Weighted clusters for the spin-1/2 ring-exchange model on a partly diamond-decorated trellis lattice, J = (1, 1, 1, 1), K = 0.3

Spins 1/2 sit on the infinite trellis lattice with each bond of one kind replaced by a bonded pair of sites, each joined to both its ends. Its 2D cell has six sites (A1, A2, B1 to B4), and A1(1,0) is A1 shifted by (1,0) cells. Each cell's 13 bonds form four symmetry classes:
class 1, J₁ = 1: A1–A1(1,0), A2–A2(1,0) (original bonds, making chains)
class 2, J₂ = 1: A1–B1, A1–B2, A1–B3, A1–B4, A2–B1(−1,0), A2–B2, A2–B3(−1,0), A2–B4 (making one-dimensional strands)
class 3, J₃ = 1: B1–B3, B2–B4 (making dimers)
class 4, J₄ = 1: A1–A2(0,1) (original bonds, making dimers)
H = Σ J Sᵢ·Sⱼ + K Σ R counts each bond once, with K = 0.3 and ħ = 1. Each cell has a term R on the ring A1–A1(1,0)–A2(1,1)–A2(0,1). It is the cyclic permutation of the four spins plus its inverse. Bound the ground-state energy per site, e.

Bounds are rounded outwards (lower ones down, upper ones up). Unless stated otherwise, gaps and percentages come from the printed numbers.

Let c₁, c₂, c₃, c₄ be the means of ⟨S·S⟩ over each class and r that of ⟨R⟩ over the rings. Then e = (1/3)c₁ + (4/3)c₂ + (1/3)c₃ + (1/6)c₄ + 0.05 r. One bond has S·S = −3/4, 1/4 at total spin 0, 1, with levels −0.75, 0.25. R lies between −2 and 2. Term by term, e ≥ −(13/6) × 0.75 − (1/6) × 0.6 = −1.7250.

Any state bounds e from above. These repeat a unit along the given cell vectors, perhaps with commuting or disjoint gates on top, so that interval arithmetic can evaluate them on the infinite lattice.
optimized unit | repeated by | e ≤
twelve unentangled spins | (2,0) (1,−1) | −0.2916
one 12-site cluster | (2,0) (1,−1) | −0.4537
one 13-site and one 11-site cluster joined by four 4-site gates | (2,0) (1,−2) | −0.4642

For Anderson's cluster bound, spread one cell's total couplings, 2 for c₁, 8 for c₂, 2 for c₃, 1 for c₄ and 0.3 for r, over the matching terms in a cluster, to make an operator W. Averaged over its symmetry copies, ⟨W⟩ = 6e in the ground state, so e ≥ λ/6 for its lowest eigenvalue λ. The weights can be tuned, and other terms added with weights that cancel over equivalent places, since neither changes that average. These are five of 33 clusters tried with tuned weights, each the best trade-off of bound and simplicity in its size range, except IV, picked as a weaker contrast:
I, a square with three of its 20 neighbours: A1, A1(1,0), A2(1,1), A2(0,1), A1(−1,0), B1, B3
II, A1 with its seven neighbours and two further sites: A1, A2(0,1), A1(1,0), A1(−1,0), A2(1,1), A2(−1,1), B1, B2, B3, B4
III, A1 with its seven neighbours and four further sites: A1, A2(0,1), A1(1,0), A1(−1,0), B1, B2, B3, B4, A2, A2(1,0), A2(1,1), A2(−1,1)
IV, a class-1 bond with six of its twelve neighbours and five further sites: A1, A1(1,0), B1, B3, B2(1,0), B4(1,0), A2(1,0), A2(0,1), A2(1,1), B1(0,1), B2(0,1), B3(0,1), B4(0,1)
V, A1 with its seven neighbours and eight further sites: A1, A2(0,1), A1(1,0), A1(−1,0), B1, B2, B3, B4, A2, A2(1,0), A2(1,1), A2(−1,1), B1(−1,0), B2(1,0), B3(−1,0), B4(1,0)

The table has certified lower bounds on e, with the number of free weights in brackets. The gap is from a row's best bound to the best trial state's energy, relative to 0.4767, that state's depth below the infinite-temperature energy 0.0125.
cluster | sites | bonds by class | equal weights | tuned weights | added pair terms | added four-site terms | gap | seconds
I | 7 | 3+2+1+2 | −0.7342 | −0.6590 (3) | −0.6542 (5) | −0.6535 (6) | 40% | 0.1
II | 10 | 4+4+2+3 | −0.5832 | −0.5255 (2) | −0.5242 (4) | −0.5242 (12) | 13% | 0.5
III | 12 | 5+8+2+3 | −0.6320 | −0.5141 (4) | −0.5087 (9) | −0.5078 (33) | 9.1% | 3
IV | 13 | 2+12+4+2 | −0.6324 | −0.5753 (4) | −0.5708 (9) | not run | 22% | 1
V | 16 | 5+16+4+3 | −0.5675 | −0.5103 (7) | −0.5059 (18) | not run | 8.7% | 28
On V, tuned weights close 55% of the gap from −0.5675 and added pair terms 4.3%. The 12 sites of III beat the 13 of IV by 0.063.

Number the sites of III from 1 to 12. Each row's terms share its weight evenly.
for | terms | equal weight | mean in a ground state of that W | tuned weight
c₁ | 1–3, 1–4 | 0.8 | 0.040 | 1.804
c₁ | 2–11, 2–12 | 0.8 | −0.312 | 0.01
c₁ | 9–10 | 0.4 | 0.056 | 0.186
c₂ | 1–5, 1–6, 1–7, 1–8 | 4 | −0.337 | 7.016
c₂ | 5–10, 6–9, 7–10, 8–9 | 4 | −0.496 | 0.984
c₃ | 5–7, 6–8 | 2 | 0.250 | 2
c₄ | 1–2 | 1/3 | 0.094 | 0.946
c₄ | 3–11, 4–12 | 2/3 | −0.623 | 0.054
r | 1–3–11–2, 4–1–2–12 | 0.3 | −1.262 | 0.3
Equal weights let c₂ be −0.496 on 5–10 but −0.337 on the equivalent 1–5. Tuning gives these two terms the weights 0.25 and 1.8, and both means become −0.246 in a mixture of the tuned W's lowest states. For total Sᶻ = 0, 1, 2, 3, 4, W's lowest levels are −3.0844, −3.0844, −3.0843, −3.0843, −2.9018, and no other sector goes below the least of them. With these rounded weights, interval Cholesky factorization proves W ≥ −3.0845, so e ≥ −0.5141.

That optimum still tells apart operators that the lattice makes equivalent. Added terms equalize the sets (a) and (b) in turn, each the best of up to four tried, using two of the five further free weights.
set | added terms | mean just before its turn | weight
(a) | S·S on 1–9, 1–10 | 0.086 | 0.227
(a) | S·S on 3–10, 4–9 | −0.072 | −0.227
(b) | S·S on 1–11, 1–12 | 0.173 | −0.499
(b) | S·S on 2–3, 2–4 | 0.236 | 0.499
The nine earlier weights are now 1.971, 0.012, 0.017, 7.162, 0.838, 2, 1.022, −0.022, 0.3. With this rounding, W ≥ −3.0525, so e ≥ −0.5088, a gain of 0.0053. With unrounded weights, the two steps bring 60% and 40% of the gain. The table's −0.5087 comes from a separate certificate, with all nine free weights tuned to seven decimals.

The best lower bound is the table's entry for V with added pair terms, whose certificate isn't printed. So −0.5059 ≤ e ≤ −0.4642, which is 0.1726 to 0.2143 below the unentangled state's −0.2916. Diagonalizing 18 sites with periods (2,−1) (1,1) gives an uncertified −0.4717.
uncertified mean | optimum of cluster V | best trial state | difference × coefficient in e
c₁ | −0.2678 | −0.2091 | 0.0196
c₂ | −0.1997 | −0.2002 | −0.0007
c₃ | −0.2538 | −0.2507 | 0.0010
c₄ | −0.2629 | −0.2340 | 0.0048
r | −0.4363 | −0.1008 | 0.0168
The last column adds up to 0.0415, which differs from cluster V's gap of 0.0417 owing to rounding.

Retuning cluster III, without added terms, at other values of K gives these bounds, beside some of its uncertified means:
K | e ≥ | r
−0.3 | −0.5219 | 0.91
−0.1 | −0.5078 | 0.22
0.1 | −0.5060 | −0.10
0.5 | −0.5344 | −0.95
0.7 | −0.5830 | −1.69
1.1 | −0.7024 | −1.87
Used as a trial state at another K, the original ground state has energy e + ((1/6)r)(K − 0.3), which can't be below that row's bound. Since e ≤ −0.4642, K = 0.7 gives r ≥ (−0.5830 + 0.4642)/(1/15) ≥ −1.782 and K = −0.3 gives r ≤ (−0.5219 + 0.4642)/(−0.1) ≤ 0.577.